Dicke model of 50 + 4 qubits

Qubits with Pauli matrices X, Y, Z form groups of N = 50 and 4, and Σₛ sums over group s. They couple to an untruncated mode through q = a + a† and yₛ = ΣₛXᵢ/√Nₛ. In units of a's quantum,
H = a†a + 0.125Σ₁Zᵢ + 0.75Σ₂Zᵢ + 0.2qy₁ + 0.2qy₂.
Enclose the ground energy E over all spin sectors, and ⟨q²⟩.

Bounds and percentage ranges are rounded outwards (lower ends down, upper ends up), and product states' energies are rounded up. Gaps and percentage errors come from the printed numbers.

With |A|² = A†A, a†a = |a − a†|²/4 + q²/4 − 1/2, so the commuting coordinates x = (q, y₁, y₂) have the potential xᵀKx/4, with K = [1, 0.4, 0.4; 0.4, 0, 0; 0.4, 0, 0]. The qubits' splittings are Δ = 0.25, 1.5. If each group were an oscillator (Holstein–Primakoff), the squared frequencies would be the eigenvalues of diag(1, 0.25, 1.5)(K + diag(0, 0.25, 1.5)), so z³ − 3.3125z² + 2.173125z − 0.035625 = 0 and z ≈ 0.0168, 0.875, 2.42. The unrounded roots estimate E as (Σ√z − 2.75)/2 − 9.25 ≈ −9.31454. A product state with ⟨X⟩ = 0, 0, and each mode in its best Gaussian state, gives E ≤ −9.25000. Ritz's method on 2480 permutation-symmetric states about it gives E ≤ −9.31356, a gain of C ≈ 0.0636.

From below, subtract |A|²/4 for one operator A on each mode and each qubit, as if the ground state were a Gaussian in x.
For a: A = (a − a†) + 0.963q + 0.359y₁ + 0.165y₂. Its commutator leaves (0.963 − 1)/2 = −0.0185.
For a qubit of group 1: A = −icY + 0.505(X − y₁/√50) + (0.178q + 0.351y₁ − 0.018y₂)/√50. Its own X has the weight 0.505 + (0.351 − 0.505)/50 = 0.50192, so c = 0.25/0.50192 ≈ 0.498087345 makes the commutator supply 0.125Z. In the sum over the group, Σ(X − y/√N)² = N − y² and its cross terms cancel, so the group costs 50(c² + 0.505²)/4 ≤ 6.28896.
For a qubit of group 2: A = −icY + 1.232(X − y₂/√4) + (0.2q − 0.043y₁ + 1.22y₂)/√4. Its own X has the weight 1.232 + (1.22 − 1.232)/4 = 1.229, so c = 1.5/1.229 ≈ 1.220504, and the cost is 4(c² + 1.232²)/4 ≤ 3.00746.
Let W's rows be the linear forms in x that end each A. What is left of K is
K + diag(0, 0.505², 1.232²) − WᵀW = [0.000947, 0.000405, 0.000309; 0.000405, 0.001094, −0.000457; 0.000309, −0.000457, 0.001875].
That is positive semidefinite, with the nonzero pivots 9.5e-4, 9.2e-4, 0.0014, so E ≥ −0.0185 − 6.28896 − 3.00746 = −9.31492.

With more digits, and with parts of W left out:
restriction | lower bound | gap/C | time
no x in the mode's A (adiabatic) | −9.751 | 6.9 | 10 ms
W diagonal | −9.854 | 8.5 | 10 ms
no q in the qubits' A | −9.348 | 0.54 | 10 ms
no y in the mode's A | −9.491 | 2.8 | 10 ms
no restriction | −9.31381 | 0.0039 | 10 ms
The oscillator estimate is too low by 1.1% to 1.6% of C.

Re-optimized squares give H + 0.01q² ≥ −9.30074 and H − 0.01q² ≥ −9.32753. Subtracting E ≤ −9.31356 and dividing shows 1.282 ≤ ⟨q²⟩ ≤ 1.397 in the ground state, where a's vacuum has 1.

With one thing changed, and C taken afresh in each row:
change | product state's ⟨X⟩ | its energy | oscillator estimate | E | gap/C
mode–qubit couplings × 0.25 | 0, 0 | −9.2500000 | −9.2530377 | [−9.2530374, −9.2530368] | 2.0e-4
× 0.5 | 0, 0 | −9.2500000 | −9.2626505 | [−9.2626374, −9.2626339] | 2.8e-4
× 0.75 | 0, 0 | −9.250000 | −9.280830 | [−9.280732, −9.280706] | 8.5e-4
× 1.5 | 0.823, 0.65 | −10.391 | unstable | [−10.485, −10.435] | 1.1
× 2 | 0.951, 0.875 | −14.875 | unstable | [−14.937, −14.894] | 2.3
each N × 4 | 0, 0 | −37.000000 | −37.064544 | [−37.064355, −37.064285] | 0.0011
each N × 20 | 0, 0 | −185.000000 | −185.064544 | [−185.064509, −185.064491] | 2.8e-4